Density-matrix bounds for HBeBr as Br–Be–H bends, (8e, 8o)

The model geometry is linear, with these bond lengths in Å: Be–Br 1.97; Be–H 1.33. From there the angle Br–Be–H is set to θ = 90°, 105°, 120°, 135°, 150°, 165° and 180°. At each point H is the Coulomb Hamiltonian of 8 electrons in the 8 natural orbitals of a ¹A′ CASSCF/cc-pVDZ solution, with 16 inner orbitals (12 a′, 4 a″) kept full. This finite model is defined by its integrals in double precision, and its lower bounds say nothing about the continuum.

Orbitals at 165° (Cs labels; main atomic weights; outer means beyond the valence shells):
1 (a′): Br 4p
2 (a″): Br 4pπ
3 (a′): σ(Be–H); H 1s 66%, Be 2s 26%
4 (a′): on Br; Br 4p 83%
5 (a′): σ*(Be–Br, Be–H); Be 2s 41%, H 1s 16%, non-valence 32%
6 (a′): partly outer Br d
7 (a″): outer Br d
8 (a′): partly outer

E(θ) is H's lowest singlet eigenvalue, in millihartree (mEh) from −2587.666 hartree. The correlation energy will mean its depth below the restricted Hartree–Fock solution of H that is reached from Φ, the closed-shell determinant of these orbitals with most weight in that state. How do the lower bounds hold up along this path, and do MP2 or coupled cluster fall below them?

Energy bounds are rounded outwards (lower ones down, upper ones up), and MP2, CCSD and CCSD(T) energies towards E. The bounds' gaps, and the percentages that follow, come from the printed numbers.

⟨H⟩ is linear in the one- and two-electron density matrices (the moments), so its minimum under conditions that every state obeys is a lower bound, here certified in interval arithmetic. The minimizing moments are called the optimum. With annihilators a, occupations n = a†a and their total N, ⟨B†B⟩ ≥ 0 for any linear combination B of monomials aa (D), a†a† (Q) or a†a (G). For aaa (T1) or a†aa (T2), the three-electron terms cancel in ⟨B†B + BB†⟩ ≥ 0. The moments are spin-invariant, and obey the sum rules ⟨X(N − 8)⟩ = ⟨XS_z⟩ = 0 for X = 1 or a†a.

Full CI gives the trial state Ψ (¹A′), which is numerically exact, so the gaps below are the lower bounds' own slack.
θ | natural occupations | weight of Φ | correlation energy | E ≤
90° | 1.99 1.99 1.97 1.95 0.05 0.02 0.02 0.02 | 0.95 | 66.9 | 13.089
105° | 1.99 1.99 1.97 1.96 0.04 0.02 0.02 0.02 | 0.95 | 64.2 | −13.934
120° | 1.99 1.99 1.97 1.97 0.03 0.02 0.02 0.02 | 0.96 | 62.5 | −33.009
135° | 1.99 1.99 1.98 1.97 0.03 0.02 0.02 0.02 | 0.96 | 61.4 | −46.449
150° | 1.99 1.99 1.98 1.97 0.02 0.02 0.02 0.02 | 0.96 | 60.7 | −55.495
165° | 1.99 1.99 1.98 1.97 0.02 0.02 0.02 0.02 | 0.96 | 60.3 | −60.774
180° | 1.99 1.99 1.98 1.97 0.02 0.02 0.02 0.02 | 0.96 | 60.2 | −62.521

Lower bounds, with each gap as a share of the correlation energy:
θ | DQ | DQG | DQG+T1 | DQG+T1+T2
90° | −218 (345%) | 7.06 (9.0%) | 11.591 (2.2%) | 12.992 (0.14%)
105° | −238 (349%) | −19.30 (8.4%) | −15.131 (1.9%) | −14.020 (0.13%)
120° | −254 (354%) | −38.02 (8.0%) | −34.047 (1.7%) | −33.091 (0.13%)
135° | −269 (362%) | −51.26 (7.8%) | −47.391 (1.5%) | −46.529 (0.13%)
150° | −280 (370%) | −60.19 (7.7%) | −56.380 (1.5%) | −55.574 (0.13%)
165° | −288 (377%) | −65.41 (7.7%) | −61.625 (1.4%) | −60.853 (0.13%)
180° | −290 (378%) | −67.14 (7.7%) | −63.358 (1.4%) | −62.600 (0.13%)
mean seconds | 0.2 | 0.3 | 0.8 | 5.6

Next is the DQG optimum, uncertified. An eigenvalue is the least value of a condition's mean square over B with coefficients of norm 1 (– if above −10⁻⁵).
θ | DQG gap | largest difference from Ψ's occupations | T1 eigenvalue | T2 eigenvalue | gap closed by T1
90° | 6.029 | 0.0051 | −0.0054 | −0.0077 | 75%
105° | 5.366 | 0.0050 | −0.0053 | −0.0077 | 78%
120° | 5.011 | 0.0049 | −0.0052 | −0.0077 | 79%
135° | 4.811 | 0.0049 | −0.0052 | −0.0077 | 80%
150° | 4.695 | 0.0049 | −0.0052 | −0.0076 | 81%
165° | 4.636 | 0.0049 | −0.0052 | −0.0076 | 82%
180° | 4.619 | 0.0049 | −0.0052 | −0.0076 | 82%

At 90°, where the DQG gap is largest in mEh, Ψ has the leading weights |22220000⟩ 0.949, |22202000⟩ 0.021, |21120110⟩ 0.0050 (digits are occupations of that point's natural orbitals, in order). The DQG optimum violates T2, for example on orbitals 2 [Br 4pπ], 3 [on Br], 6 [partly outer] and 7 [outer Br d]. Take B₁ = a†₇↓a₇↑a₃↓ and B₂ = a†₆↑a₇↑a₂↑ (braces are anticommutators).
rounded mean of | Ψ | DQG
{B₁†, B₁} = n₃↓n₇↑(1−n₇↓) + (1−n₃↓)(1−n₇↑)n₇↓ = n₇↓ + n₃↓n₇↑ − n₃↓n₇↓ − n₇↑n₇↓ | 0.0049 | 0.0038
{B₂†, B₂} = n₂↑(1−n₆↑)n₇↑ + (1−n₂↑)n₆↑(1−n₇↑) | 0.0027 | −0.0006
{B₁†, B₂} = −[n₇↑ + (1−n₇↑)]a†₃↓a†₆↑a₇↓a₂↑ = −a†₃↓a†₆↑a₇↓a₂↑ | 0.0024 | 0.0033
The last column's −0.0006 for B₂ is already impossible, and the cross term makes it worse. For B = B₁ − B₂, ⟨B†B + BB†⟩ = 0.0038 − 0.0006 − 2×0.0033 = −0.0034, against 0.0028 in Ψ. Alone, this 2×2 block gives E ≥ 7.33, closing 4.5% of the gap.

That optimum also violates T1, for example on orbitals 2 [Br 4pπ], 3 [on Br], 6 [partly outer] and 7 [outer Br d]. Take B₁ = a₇↓a₆↑a₂↑ and B₂ = a₆↓a₆↑a₃↑.
rounded mean of | Ψ | DQG
{B₁†, B₁} = n₂↑n₆↑n₇↓ + (1−n₂↑)(1−n₆↑)(1−n₇↓) = 1 − n₂↑ − n₆↑ − n₇↓ + n₂↑n₆↑ + n₂↑n₇↓ + n₆↑n₇↓ | 0.0042 | 0.0052
{B₂†, B₂} = n₃↑n₆↑n₆↓ + (1−n₃↑)(1−n₆↑)(1−n₆↓) | 0.0052 | −0.0002
{B₁†, B₂} = [n₆↑ + (1−n₆↑)]a†₂↑a†₇↓a₆↓a₃↑ = a†₂↑a†₇↓a₆↓a₃↑ | 0.0022 | 0.0033
The last column's −0.0002 for B₂ is already impossible, and the cross term makes it worse. For B = B₁ − 2B₂, ⟨B†B + BB†⟩ = 0.0052 − 4×0.0002 − 4×0.0033 = −0.0088, against 0.0162 in Ψ. Alone, this 2×2 block gives E ≥ 7.18, closing 2.0% of the gap.

At 165°, Ψ has the leading weights |22220000⟩ 0.962, |22021001⟩ 0.0038, |21211010⟩ 0.0033. The DQG optimum violates T1, for example on orbitals 1 [Br 4p], 2 [Br 4pπ], 6 [partly outer Br d] and 7 [outer Br d]. Take B₁ = a₆↑a₂↓a₂↑ and B₂ = a₇↓a₂↑a₁↑.
rounded mean of | Ψ | DQG
{B₁†, B₁} = n₂↑n₂↓n₆↑ + (1−n₂↑)(1−n₂↓)(1−n₆↑) = 1 − n₂↑ − n₂↓ − n₆↑ + n₂↑n₂↓ + n₂↑n₆↑ + n₂↓n₆↑ | 0.0101 | 0.0093
{B₂†, B₂} = n₁↑n₂↑n₇↓ + (1−n₁↑)(1−n₂↑)(1−n₇↓) | 0.0060 | 0.0016
{B₁†, B₂} = −[n₂↑ + (1−n₂↑)]a†₂↓a†₆↑a₇↓a₁↑ = −a†₂↓a†₆↑a₇↓a₁↑ | −0.0046 | −0.0058
In the last column the cross term's size exceeds the Cauchy–Schwarz limit √(0.0093×0.0016) = 0.0039. For B = B₁ + 2B₂, ⟨B†B + BB†⟩ = 0.0093 + 4×0.0016 − 4×0.0058 = −0.0075, against 0.0157 in Ψ. Alone, this 2×2 block gives E ≥ −65.30, closing 2.4% of the gap.

That optimum also violates T2, for example on orbitals 2 [Br 4pπ], 4 [on Br], 5 [σ*(Be–Br, Be–H)] and 7 [outer Br d]. Take B₁ = a†₇↓a₇↑a₄↑ and B₂ = a†₅↓a₇↑a₂↑.
rounded mean of | Ψ | DQG
{B₁†, B₁} = n₄↑n₇↑(1−n₇↓) + (1−n₄↑)(1−n₇↑)n₇↓ = n₇↓ + n₄↑n₇↑ − n₄↑n₇↓ − n₇↑n₇↓ | 0.0040 | 0.0029
{B₂†, B₂} = n₂↑(1−n₅↓)n₇↑ + (1−n₂↑)n₅↓(1−n₇↑) | 0.0026 | −0.0002
{B₁†, B₂} = −[n₇↑ + (1−n₇↑)]a†₄↑a†₅↓a₇↓a₂↑ = −a†₄↑a†₅↓a₇↓a₂↑ | −0.0018 | −0.0031
The last column's −0.0002 for B₂ is already impossible, and the cross term makes it worse. For B = B₁ + B₂, ⟨B†B + BB†⟩ = 0.0029 − 0.0002 − 2×0.0031 = −0.0035, against 0.0030 in Ψ. Alone, this 2×2 block gives E ≥ −65.33, closing 1.7% of the gap.

At 180°, Ψ has the leading weights |22220000⟩ 0.962, |22021001⟩ 0.0044, |12211100⟩ 0.0035. The DQG optimum violates T1, for example on orbitals 1, 2 [Br 4pπ] and 6, 7 [outer Br d]. Take B₁ = a₆↑a₂↓a₂↑ and B₂ = a₇↓a₂↑a₁↑.
rounded mean of | Ψ | DQG
{B₁†, B₁} = n₂↑n₂↓n₆↑ + (1−n₂↑)(1−n₂↓)(1−n₆↑) = 1 − n₂↑ − n₂↓ − n₆↑ + n₂↑n₂↓ + n₂↑n₆↑ + n₂↓n₆↑ | 0.0099 | 0.0090
{B₂†, B₂} = n₁↑n₂↑n₇↓ + (1−n₁↑)(1−n₂↑)(1−n₇↓) | 0.0060 | 0.0016
{B₁†, B₂} = −[n₂↑ + (1−n₂↑)]a†₂↓a†₆↑a₇↓a₁↑ = −a†₂↓a†₆↑a₇↓a₁↑ | 0.0049 | 0.0061
In the last column the cross term's size exceeds the Cauchy–Schwarz limit √(0.0090×0.0016) = 0.0038. For B = B₁ − 2B₂, ⟨B†B + BB†⟩ = 0.0090 + 4×0.0016 − 4×0.0061 = −0.0090, against 0.0143 in Ψ. Alone, this 2×2 block, the better of two tried, gives E ≥ −66.93, closing 4.5% of the gap.

MP2, CCSD (iterated from the CISD amplitudes) and CCSD(T) are floating-point values for the same H, on the restricted Hartree–Fock solution that Φ relaxes to.
θ | HOMO–LUMO gap (hartree) | MP2 | CCSD | CCSD(T)
90° | 0.62 | 27.4 | 13.30 | 13.222
105° | 0.71 | −1.0 | −13.758 | −13.808
120° | 0.78 | −20.9 | −32.849 | −32.886
135° | 0.82 | −35.0 | −46.296 | −46.326
150° | 0.85 | −44.5 | −55.345 | −55.372
165° | 0.86 | −50.0 | −60.625 | −60.651
180° | 0.87 | −51.8 | −62.372 | −62.398
All the values shown lie above the upper bounds, and so above E.

One point's lower bound and another's upper bound enclose E(90°) − E(180°), which the trial energies put at 75.61.
conditions | at least | at most | width over that
DQG | 7.06 − (−62.521) = 69.581 | 13.089 − (−67.14) = 80.229 | 14%
DQG+T1 | 11.591 − (−62.521) = 74.112 | 13.089 − (−63.358) = 76.447 | 3.1%
DQG+T1+T2 | 12.992 − (−62.521) = 75.513 | 13.089 − (−62.600) = 75.689 | 0.23%
DQG+T1 proves that 180° is the lowest of these points in this orbital space, whereas DQG cannot rule out 165°.